Carrying a lower bound's operators from one geometry to the next: the out-of-plane π electrons of the cyanomethyl radical with its C2–N bond stretched to 2.70 Å

The cyanomethyl radical (C₂H₂N, SMILES [CH2]C#N, with its heavy atoms numbered from the left), with its C2–N bond stretched from 1.16 to 2.70 Å. Bond lengths in Å: C1–C2 1.35. We keep 3 electrons in 3 atom-centred combinations of ROHF/def2-SVP orbitals of the doublet, and freeze the other 18. They are 1 = p(C1), 2 = p(C2), 3 = p(N).

Let a_p and b_p remove an up and a down electron from orbital p, and E_pq = a_p†a_q + b_p†b_q. Then H = Σ h_pq E_pq + ½ Σ (pq|rs) (E_pq E_rs − δ_qr E_ps) is defined by these rounded integrals, with h_pq = h_qp and (pq|rs) = (qp|rs) = (rs|pq). Any others are set to zero. That can drop small repulsion integrals. With that and the rounding, this H is only a model of the active space. Energies are in millihartree.
h11 = −862, h22 = −896, h33 = −820, h12 = −141, h13 = 3, h23 = −9
(11|11) = 599, (11|22) = 331, (11|33) = 128, (22|22) = 613, (22|33) = 188, (33|33) = 706
(12|12) = 7
(11|12) = −12, (11|23) = −2, (22|12) = −11, (22|23) = −3, (33|12) = −3, (33|23) = −2

E₀ is the lowest energy of this finite-basis H for N↑ = 2 up and N↓ = 1 down electrons. Write u_p = a_p†a_p and d_p = b_p†b_p for the occupations. ⟨H⟩ is linear in the moments, the expectation values of normal-ordered products, which make up the reduced density matrices (RDMs). As H is real, we can take the state to be real, so that a product and its adjoint have the same moment. Minimizing ⟨H⟩ over all values of the moments that meet a chosen set of necessary conditions is a semidefinite program, and gives a lower bound (the variational 2-RDM method, or bootstrap).

The N-representability conditions that we impose are:
- Sum rules: ⟨(N↑ − 2)X⟩ = ⟨(N↓ − 1)X⟩ = 0, where X is 1, a_p†a_q or b_p†b_q.
- Box bounds: a product of occupations has a moment between 0 and 1, and any other moment is within ±0.5.
- ⟨A†A⟩ ≥ 0 for each single operator A that is a product of one or two creators or annihilators.
- The square O†O has ⟨O†O⟩ ≥ 0 for every real combination O of the operators in a chosen basis, so that their moment matrix ⟨A†B⟩ is positive semidefinite. It has a block for each way of changing N↑ and N↓: a†a (with b†b and 1), a†b, b†a, aa, ba, bb, a†a†, a†b†, b†b†, a, b, a† and b†. Complete blocks give the P (pair), Q (hole pair) and G (particle–hole) conditions.

This H is small enough to diagonalize, so we do that first. To make a trial state, we take the main kets of the exact lowest state, and optimize and round their amplitudes. This trial state, which we don't normalize, gives an upper bound. In its kets, pq creates the singlet pair a_p†b_q† + a_q†b_p†, pp creates a_p†b_p†, and a lone p creates a_p†.
ψ = 10|12 3⟩ + 7|11 3⟩ + 6|22 3⟩
Its energy is U ≈ −2127.302, and its correlation energy, counted from the determinant of its most occupied natural orbitals, is 29. The orbitals hold 1.05, 0.95 and 1.00 electrons. By the gap we mean U minus the lower bound, and by a gain or loss a rise or fall of the lower bound. We also solve with complete blocks beforehand, and use that bound and E₀ to judge our progress and decide when to stop.

We start with the operators that act only within orbitals {1, 2}:
Block a†a: 1, u1, a1†a2, a2†a1, u2, d1, b1†b2, b2†b1, d2
Block a†b: a1†b1, a1†b2, a2†b1, a2†b2
Block b†a: b1†a1, b1†a2, b2†a1, b2†a2
Block aa: a2a1
Block ba: b1a1, b2a1, b1a2, b2a2
Block bb: b2b1
Block a†a†: a1†a2†
Block a†b†: a1†b1†, a1†b2†, a2†b1†, a2†b2†
Block b†b†: b1†b2†
Block a: a1, a2
Block b: b1, b2
Block a†: a1†, a2†
Block b†: b1†, b2†
The bound is then −2161.3.

At each step we look for single operators or small groups that would rule out the current minimizer, and shortlist them, mainly by cheap estimates that use ψ. We try each candidate by solving again, and keep the one that raises the bound most per operator. Those that we show or work through are picked afterwards: the winner, and a sample that favours large gains and violations. Choices are made before rounding, and ties or very near ties are broken arbitrarily. Gains, losses and computed bounds follow from the rounded gaps, so a very small gain or loss shows as zero. Moments, matrix entries, weights and other diagnostics are each rounded from unrounded values, so they can disagree in the last digits, or show as zero when small. Numbers are computed in floating point unless they are called proved. Proved bounds are rounded outwards, and the windows between them come from the printed numbers, as do percentages. By the minimizer we mean the optimal moments, taken near their analytic centre if they aren't unique.

In tables, O combines the new operators, and perhaps some already in the basis, so that its square has a negative average at the minimizer.

Step 1. The gap is 34.0. We try 36 candidates, and show 8.
The off-diagonal moments that lower the minimizer's energy most, relative to ψ, are ⟨a2†a3⟩ = 0.5 (0.00 in ψ; coefficient −18 in ⟨H⟩, counting every term with this moment), ⟨b2†b3⟩ = 0.5 (0.00 in ψ; coefficient −18 in ⟨H⟩), ⟨a1†a3⟩ = −0.5 (0.00 in ψ; coefficient 6 in ⟨H⟩) and ⟨b1†b3⟩ = −0.5 (0.00 in ψ; coefficient 6 in ⟨H⟩).
add | O | ⟨O†O⟩ | in ψ | gain
a1†a3 | a1†a3 + 0.7 u1 + 0.7 u2 | −0.43 | 1.0 | 3.0
a3†a1 | a3†a1 + 0.6 u2 | −0.43 | 0.17 | 15.3
b1†b3 | b1†b3 + 0.7 d1 − 0.7 b1†b2 | −1.4 | 0.04 | 15.7
b2†b3 | b2†b3 + 0.7 b2†b1 − 0.7 d2 | −1.4 | 0.04 | 16.7
b3†a1, b3†a2 | b2†a2 + b3†a2 + 0.8 b1†a1 − 0.8 b3†a1 | −1.3 | 0.10 | 0.2
b1†b3† | b1†b2† + 0.6 b1†b3† | −0.43 | 0.17 | 12.6
b3 | b3 + 0.7 b1 − 0.7 b2 | −1.4 | 0.04 | 15.7
a3† | a3† − 0.6 a1† | −0.43 | 0.17 | 15.3
We keep b2†b3, which moves an electron from p(N) to p(C2).

Steps 2 and 3, showing only what we keep:
step | gap | add | O | ⟨O†O⟩ | in ψ | gain
2 | 17.28 | a3†a2 | a3†a2 − 0.6 a1†a2 | −0.43 | 0.17 | 15.37
3 | 1.905 | a2†a3 | a1†a2 − b1†b2 − 0.9 b2†b1 + 0.85 a2†a1 + 0.1 a2†a3 | −0.0070 | 0.0064 | 1.315

With 3 operators added, the gap is 0.590. We stop here, and accept this gap against the 0.349 that complete blocks would leave. We try removing each operator in turn, and drop 25 that add little. We keep these, with a gap of 0.596:
Block a†a: all but a1†a3, a3†a1, u3, b1†b3, b3†b1, b3†b2 and d3
Block a†b: a1†b2, a2†b1, a2†b2

The dual solution is a certificate: it writes ⟨H⟩ as the bound plus nonnegative terms, such as weighted squares. A term's slack is its value in ψ, so the slacks add up to the gap and show where the bound, or ψ, falls short. In a tight certificate, an operator's square can therefore have a large weight only if the operator nearly annihilates ψ. A certificate's split into squares isn't unique, so squares that we quote in different places can come from different splits.

The sum-of-squares certificate for the conditions that we chose, rounded to rational numbers and verified in exact arithmetic, proves E₀ ≥ −2127.899. These are some of its main squares:
weight | operator | slack
693 | u1 + 0.78 u2 + 0.76 d1 − 1.56 + … | 0.24
243 | u2 + 0.9 d2 + 0.6 a1†a2 − 0.92 + … | 0.01
135 | a2†b2 + 0.85 a1†b2 − 0.7 a2†b1 | 0.0001
25 | b1†b2 − 0.74 d1 + 0.64 d2 − 0.54 b2†b1 + … | 0.002
The operator a2†b2 − a2†b1 takes an electron from the antibonding combination of p(C2) and p(C1), φ2 − φ1 (where φ_p is orbital p), which holds only 0.04 down electrons. So its square averages to only 0.032 in ψ, against 0.35 for a2†b2 alone.
The operator b1†b2 − d1 takes an electron from the antibonding combination of p(C2) and p(C1), φ2 − φ1, which holds only 0.04 down electrons. So its square averages to only 0.088 in ψ, against 0.48 for b1†b2 alone.

With the trial state, we have proved −2127.899 ≤ E₀ ≤ −2127.301, a window of 0.598, or 2.1% of ψ's correlation energy. Our earlier diagonalization gave E₀ ≈ −2127.651, so the lower bound is off by 0.248 and the upper by 0.350.

The next geometry: the out-of-plane π electrons of the cyanomethyl radical with its C2–N bond stretched to 1.90 Å. We number each geometry's orbitals to match the last as well as we can, by their names, integrals and mean-field density, and carry each operator over by those numbers. H now has these integrals:
h11 = −914, h22 = −1007, h33 = −880, h12 = −138, h13 = 12, h23 = −42
(11|11) = 602, (11|22) = 332, (11|33) = 158, (22|22) = 620, (22|33) = 258, (33|33) = 700
(12|12) = 6
(11|12) = −11, (11|13) = 3, (11|23) = −6, (22|12) = −10, (22|23) = −8, (33|12) = −5, (33|13) = 4, (33|23) = −4

As before, we first diagonalize H, solve with complete blocks, and make a trial state:
ψ = 50|12 3⟩ + 32|11 3⟩ + 30|22 3⟩ − 7|22 1⟩ + 5|11 2⟩ − 4|33 1⟩ + 3|13 2⟩ − 2|33 2⟩
Its energy is U ≈ −2251.457, and its correlation energy, counted from the determinant of its most occupied natural orbitals, is 30. The orbitals hold 1.02, 0.99 and 0.99 electrons.

With the same 15 operators, the bound is −2262.57 and the gap is 11.11. This is what removing some of them would lose, for the last H and for this one:
operator | loss before | loss now
1 | 2.58 | 19.7
a2†a1 | 0.098 | 1.54
a2†a3 | 1.309 | 19.1
d1 | 5.56 | 16.31
b2†b1 | 23.04 | 41.3
d2 | 3.32 | 25.4
b2†b3 | 16.64 | 66.6
a1†b2 | 2.54 | 2.00

Step 1. The gap is 11.11. We try 22 candidates, and show 7.
Terms with most slack, taking at most one from each block: 6.0(0.5 − ⟨d2a1†a3⟩) has 3.2; 6.0(0.5 − ⟨u2b1†b3⟩) has 2.9.
(a) The minimizer has ⟨u2b1†b3⟩ = 0.5 (0.02 in ψ; coefficient 0 in ⟨H⟩), ⟨u2d1⟩ = 0.31 and ⟨u2d3⟩ = 0.02. For O = b3a2 − 0.8 b1a2,
⟨O†O⟩ = ⟨u2d3⟩ + 0.64⟨u2d1⟩ − 1.6⟨u2b1†b3⟩ = 0.02 + 0.20 − 0.80 = −0.58, against 0.19 in ψ.
Adding b1a2 and b3a2 would constrain ⟨u2b1†b3⟩, whose box-bound term has slack 2.9. They gain 2.67.
(b) The minimizer has ⟨d1⟩ = 0.46, ⟨d3⟩ = 0.03 and ⟨b1†b3⟩ = 0.09. For O = a2†b3 + 0.8 a2†b1,
⟨O†O⟩ = [⟨d3⟩ − ⟨u2d3⟩] + 0.64[⟨d1⟩ − ⟨u2d1⟩] + 1.6[⟨b1†b3⟩ − ⟨u2b1†b3⟩] = 0.01 + 0.10 − 0.66 = −0.55, against 0.13 in ψ.
Adding a2†b3 would constrain ⟨u2b1†b3⟩, whose box-bound term has slack 2.9. It gains 4.55.
Gains from other candidates: a3†a1 → 4.16; u3 and b1†b3 → 3.97; b3†b1 → 3.30; a3†b2 → 3.35; b3a1 and b3a3 → 1.37.
We keep a2†b3, which moves an electron from p(N) to p(C2) and flips its spin. To see why a2†b3 and a2†b2 go together, note that a2†b3|33 1⟩ = −a2†b2|12 3⟩. These kets have amplitudes −4 and 50 in ψ, so they cancel in a2†b3 − 0.08 a2†b2. Its square averages to 0 in ψ, against 0.0024 for a2†b3 alone. The new certificate has a2†b3 in the square of a2†b3 − 0.17 a2†b2 − 0.08 a1†b2 + …, with weight 236, and its cross terms with a2†b3 supply −78 of the coefficient −84 of ⟨b2†b3⟩ in ⟨H⟩.

Step 2. The gap is 6.56. We try 22 candidates, and show 8.
Slack in each block or other part of the certificate, leaving out any that rounds to zero: box bounds 5.1, a†a 1.4, a†b 0.1.
Off the diagonal, the energy is lowered most by ⟨d3a1†a3⟩ = −0.5 (0.00 in ψ; coefficient 8 in ⟨H⟩), ⟨u3b1†b3⟩ = −0.40 (0.03 in ψ; coefficient 8 in ⟨H⟩), ⟨b2†b3⟩ = 0.071 (0.042 in ψ; coefficient −84 in ⟨H⟩) and ⟨a2†a3⟩ = 0.083 (0.077 in ψ; coefficient −84 in ⟨H⟩).
add | O | ⟨O†O⟩ | in ψ | gain
a1†a3 | a1†a3 + 0.7 a2†a3 − 0.7 d2 | −0.40 | 0.34 | 4.06
a3†a1 | a3†a1 − 0.6 d2 | −0.40 | 0.23 | 4.15
a1†b3 | a1†b3 − 0.8 a2†b1 + 0.6 a2†b2 | −0.056 | 0.0009 | 0.80
a1†b3, a3†b3 | a1†b3 − a3†b3 | −1.0 | <0.01 | 2.36
a3†b2 | a3†b2 + 0.9 a1†b2 | −0.79 | 0.17 | 3.67
b2†a1, b2†a3 | b2†a1 + 0.8 b2†a3 | −0.46 | 0.41 | 1.78
b3a1, b3a3 | b3a1 + b3a3 | −1.0 | <0.01 | 1.42
a1†b2†, a3†b2† | a3†b2† − 0.8 a1†b2† | −0.71 | 0.16 | 3.08
We keep a3†a1, which moves an electron from p(C1) to p(N). The new certificate has a3†a1 in the square of u2 + 0.43 d2 − 0.26 a3†a1 − 0.93 + …, with weight 36, and its cross terms with a3†a1 supply 17 of the coefficient 24 of ⟨a1†a3⟩ in ⟨H⟩.

Step 3. The gap is 2.408. We try 22 candidates, and show 9.
add | O | ⟨O†O⟩ | in ψ | gain
a1†a3 | b2†b3 − 0.15 b2†b1 − 0.1 a1†a3 − 0.1 a2†a3 | −0.0010 | 0.0042 | 0.413
u3, b1†b3 | b1†b3 − 0.7 u1 + 0.5 u3 | −0.95 | 0.15 | 0.947
b1†b3 | b1†b3 − 0.6 u1 | −0.39 | 0.17 | 0.947
b3†b2 | d2 + 0.76 b1†b2 − 0.5 a1†a2 − 0.33 b2†b1 + 0.1 b3†b2 − 0.5 | −0.0013 | 0.0035 | 1.191
a1†b1, a1†b3 | a1†b3 + 0.7 a1†b1 | −0.44 | 0.18 | 1.821
a3†b1 | a3†b1 − 0.8 a2†b3 + 0.2 a2†b2 | −0.012 | 0.0005 | 0.211
a3†b1, a3†b3 | a3†b1 − a3†b3 | −0.94 | 0.001 | 1.166
a3†b2 | a3†b2 + 0.2 a2†b1 | −0.0030 | 0.00005 | 0.514
b1a1, b3a1 | b3a1 − 0.9 b1a1 | −0.76 | 0.092 | 0.915
We keep b3†b2, which moves an electron from p(C2) to p(N).

Step 4. The gap is 1.217. We try 22 candidates, and show 6.
Slack by part: box bounds 0.96, a†a 0.26.
Terms with most slack: 2.0(0.5 − ⟨u1b1†b3⟩) has 0.96.
add | O | ⟨O†O⟩ | in ψ | gain
u3, b1†b3 | b1†b3 − 0.7 u1 + 0.5 u3 | −1.0 | 0.15 | 0.955
b1†b3 | b1†b3 − 0.6 u1 | −0.40 | 0.17 | 0.955
a1†b1, a1†b3 | a1†b3 + 0.7 a1†b1 | −0.48 | 0.18 | 1.161
a3†b1, a3†b3 | a3†b1 − a3†b3 | −1.0 | <0.01 | 0.981
b1†a1, b2†a2, b3†a1 | b1†a1 + 0.7 b2†a2 + 0.7 b3†a1 | −0.40 | 0.27 | 0.827
b1a1, b3a1 | b3a1 − 0.9 b1a1 | −0.77 | 0.092 | 0.944
We keep b1†b3, which moves an electron from p(N) to p(C1). The new certificate has b1†b3 in the square of b2†b3 − 0.75 d2 + 0.51 b1†b3 + 0.13 d1 + 0.56 + …, with weight 15, and its cross terms with b1†b3 supply 11 of the coefficient 24 of ⟨b1†b3⟩ in ⟨H⟩.

With 4 operators added, the gap is 0.262. We stop here, and accept this gap against the 0.021 that complete blocks would leave. We try removing each operator in turn, but drop none.

The sum-of-squares certificate for the conditions that we chose, rounded to rational numbers and verified in exact arithmetic, proves E₀ ≥ −2251.720. These are some of its main squares:
weight | operator | slack
583 | d1 + 0.85 u1 + 0.58 d2 − 1.5 + … | 0.066
333 | u2 + 0.74 d2 + 0.45 a1†a2 − 0.94 + … | 0.113
94 | a3†a2 − 0.26 a1†a2 + 0.24 u1 − 0.18 + … | 0.032
90 | a2†b2 − 0.81 a2†b1 + 0.77 a1†b2 − 0.2 a2†b3 | 0.002
The operator a1†a2 − 0.9 u1 takes an electron from the antibonding combination of p(C2) and p(C1), φ2 − 0.9φ1, which holds only 0.06 up electrons. So its square averages to only 0.093 in ψ, against 0.46 for a1†a2 alone.

With the trial state, we have proved −2251.720 ≤ E₀ ≤ −2251.457, a window of 0.263, or 0.88% of ψ's correlation energy. Our earlier diagonalization gave E₀ ≈ −2251.478, so the lower bound is off by 0.242 and the upper by 0.021.

The next geometry: the out-of-plane π electrons of the cyanomethyl radical with its C2–N bond stretched to 1.60 Å. H now has these integrals:
h11 = −929, h22 = −1048, h33 = −947, h12 = −137, h13 = 19, h23 = −79
(11|11) = 601, (11|22) = 333, (11|33) = 174, (22|22) = 625, (22|33) = 298, (33|33) = 707
(12|12) = 6, (23|23) = 3
(11|12) = −10, (11|13) = 5, (11|23) = −8, (22|12) = −11, (22|23) = −8, (33|12) = −7, (33|13) = 6, (33|23) = −4

As before, we first diagonalize H, solve with complete blocks, and make a trial state:
ψ = 10|12 3⟩ + 7|11 3⟩ + 7|22 3⟩ − 3|22 1⟩ + 2|11 2⟩ − 2|23 1⟩ − 2|33 1⟩ − |33 2⟩
Its energy is U ≈ −2335.052, and its correlation energy, counted from the determinant of its most occupied natural orbitals, is 33. The orbitals hold 1.01, 1.01 and 0.98 electrons.

With the same 19 operators, the bound is −2336.067 and the gap is 1.015. This is what removing some of them would lose, for the last H and for this one:
operator | loss before | loss now
1 | 13.57 | 31.9
a1†a2 | 23.01 | 23.70
a2†a3 | 7.22 | 17.67
a3†a1 | 4.19 | 6.55
b2†b1 | 20.97 | 21.54
b2†b3 | 1.258 | 5.01
a2†b1 | 2.133 | 1.655
a2†b2 | 2.073 | 1.509
a2†b3 | 0.019 | 0.073

Step 1. The gap is 1.015. We try 16 candidates, and show 6.
Terms with most slack: the square of u1 + 0.95 d1 − 0.57 a1†a2 − 1 + … with weight 241 has 0.68.
add | O | ⟨O†O⟩ | in ψ | gain
a1†a3 | b2†b3 − 0.4 a1†a3 − 0.4 a2†a3 − 0.2 d2 | −0.015 | 0.0063 | 0.710
a1†b1 | a1†b1 − 0.7 a1†b2 + 0.7 a2†b1 | −0.0055 | 0.00011 | 0.623
a3†b3 | a3†b3 + 0.8 a1†b2 + 0.6 a2†b2 | −0.035 | 0.0004 | 0.089
b1a1, b1a2, b1a3 | b1a1 − 0.7 b1a2 + 0.2 b1a3 | −0.0024 | 0 | 0.081
b3a2, b1a3, b2a3 | b3a2 − 0.4 b2a3 + 0.37 b1a3 | −0.0068 | 0.0051 | 0.026
a1†b3†, a3†b2†, a3†b3† | a3†b3† + 0.4 a3†b2† − 0.3 a1†b3† | −0.0053 | 0.0045 | 0.054
We keep a1†a3, which moves an electron from p(N) to p(C1).

With 1 operator added, the gap is 0.305. We stop here, and accept this gap against the 0.139 that complete blocks would leave. We try removing each operator in turn, but drop none.

The sum-of-squares certificate for the conditions that we chose, rounded to rational numbers and verified in exact arithmetic, proves E₀ ≥ −2335.358. These are some of its main squares:
weight | operator | slack
516 | d1 + 0.93 u1 + 0.55 d2 − 1.51 + … | 0.076
258 | u2 + 0.79 d2 + 0.46 a1†a2 − 0.94 + … | 0.087
70 | a2†b1 − 0.94 a2†b2 − 0.6 a1†b2 | 0.003
48 | d2 − 0.91 a1†a2 + 0.83 b1†b2 − 0.84 + … | 0.104
The operator a2†b1 − 0.9 a2†b2 takes an electron from the antibonding combination of p(C1) and p(C2), φ1 − 0.9φ2, which holds only 0.04 down electrons. So its square averages to only 0.040 in ψ, against 0.13 for a2†b1 alone.

With the trial state, we have proved −2335.358 ≤ E₀ ≤ −2335.052, a window of 0.306, or 0.93% of ψ's correlation energy. Our earlier diagonalization gave E₀ ≈ −2335.191, so the lower bound is off by 0.167 and the upper by 0.139.

The next geometry: the out-of-plane π electrons of the cyanomethyl radical. H now has these integrals:
h11 = −924, h22 = −1093, h33 = −1063, h12 = −139, h13 = 33, h23 = −194
(11|11) = 582, (11|22) = 327, (11|33) = 202, (22|22) = 651, (22|33) = 384, (33|33) = 736
(12|12) = 5, (23|23) = 8
(11|12) = −2, (11|13) = 8, (11|23) = −9, (22|12) = −8, (22|23) = −9, (33|12) = −12, (33|13) = 12, (33|23) = −9

As before, we first diagonalize H, solve with complete blocks, and make a trial state:
ψ = 100|23 1⟩ + 89|33 1⟩ + 79|22 1⟩ − 58|22 3⟩ − 48|11 3⟩ − 44|12 3⟩ + 37|33 2⟩ − 24|11 2⟩
Its energy is U ≈ −2523.391, and its correlation energy, counted from the determinant of its most occupied natural orbitals, is 35. The orbitals hold 0.97, 0.99 and 1.05 electrons, each rounded separately.

With the same 20 operators, the bound is −2524.198 and the gap is 0.807. This is what removing some of them would lose, for the last H and for this one:
operator | loss before | loss now
a1†a3 | 0.710 | 1.257
u2 | 38.5 | 92.7
a3†a1 | 0.757 | 1.576
b2†b3 | 5.24 | 17.29
a1†b2 | 1.492 | 0.255
a2†b1 | 1.444 | 0.180

Step 1. The gap is 0.807. We try 17 candidates, and show 7.
Slack by part: a†a 0.81.
Terms with most slack: the square of d2 + 0.97 d1 − 0.69 b2†b3 − 0.88 + … with weight 190 has 0.62.
Off the diagonal, the energy is lowered most by ⟨a2†b2†b3a3⟩ = 0.095 (0.129 in ψ; coefficient 16 in ⟨H⟩), ⟨b2†b3⟩ = 0.4211 (0.4199 in ψ; coefficient −388 in ⟨H⟩), ⟨a2†b3†b2a3⟩ = 0.235 (0.264 in ψ; coefficient 16 in ⟨H⟩) and ⟨a2†a3⟩ = 0.3945 (0.3936 in ψ; coefficient −388 in ⟨H⟩).
add | O | ⟨O†O⟩ | in ψ | gain
b3†b1 | b3†b1 + 0.6 a1†a3 − 0.4 b3†b2 + 0.3 u2 + 0.3 a3†a1 | −0.033 | 0.012 | 0.357
a1†b3, a3†b1 | a3†b1 − 0.8 a1†b3 | −0.044 | 0.0006 | 0.371
a3†b2 | a2†b2 + a3†b2 − 0.8 a2†b3 | −0.034 | 0.0007 | 0.643
a3†b2, a3†b3 | a3†b3 − 0.7 a3†b2 + 0.6 a2†b3 | −0.036 | 0.0014 | 0.800
a3†b3 | a2†b1 + 0.5 a3†b3 | −0.016 | 0.0001 | 0.216
b2a2, b3a2, b3a3 | b3a2 − 0.8 b2a2 − 0.5 b3a3 | −0.029 | 0.0090 | 0.182
a2†b2†, a3†b2†, a3†b3† | a3†b2† + 0.7 a3†b3† + 0.6 a2†b2† | −0.036 | 0.0070 | 0.379
We keep a3†b2, which moves an electron from p(C2) to p(N) and flips its spin. The operator a3†b2 + 0.7 a2†b2 puts an electron into the bonding combination of p(N) and p(C2), φ3 + 0.7φ2, which already holds 0.98 up electrons. So its square averages to only 0.0087 in ψ, against 0.11 for a3†b2 alone. The new certificate has a3†b2 in the square of a2†b2 − 0.69 a2†b3 + 0.59 a3†b2 + 0.38 a1†b2 + …, with weight 113.

With 1 operator added, the gap is 0.164. We stop here, and accept this gap against the 0.007 that complete blocks would leave. We try removing each operator in turn, but drop none.

The sum-of-squares certificate for the conditions that we chose, rounded to rational numbers and verified in exact arithmetic, proves E₀ ≥ −2523.555. These are some of its main squares:
weight | operator | slack
539 | d1 + 0.85 u1 + 0.62 d2 − 1.39 + … | 0.119
333 | u2 + 0.62 a3†a2 + 0.51 d2 − 1 + … | 0.004
158 | d2 − 0.61 b2†b3 − 0.5 b2†b1 − 0.39 u1 + … | 0.026
144 | a2†b2 + 0.61 a1†b2 − 0.58 a2†b1 − 0.49 a2†b3 + … | 0.0004
Note that u1|23 1⟩ = |23 1⟩. So this ket of ψ is annihilated by u1 − 1. Its square averages to 0.12 in ψ, against 0.88 for u1 alone.

With the trial state, we have proved −2523.555 ≤ E₀ ≤ −2523.390, a window of 0.165, or 0.47% of ψ's correlation energy. Our earlier diagonalization gave E₀ ≈ −2523.398, so the lower bound is off by 0.157 and the upper by 0.008.

Here is a summary, with the gap that each H has if we give it the final basis, or complete blocks:
C2–N in Å | gap at first | added | dropped | kept | gap then | with the final basis | with complete blocks
2.7 | 34.0 | 3 | 25 | 15 | 0.596 | 0.351 | 0.349
1.9 | 11.11 | 4 | 0 | 19 | 0.262 | 0.044 | 0.021
1.6 | 1.015 | 1 | 0 | 20 | 0.305 | 0.231 | 0.139
1.16 | 0.807 | 1 | 0 | 21 | 0.164 | 0.164 | 0.007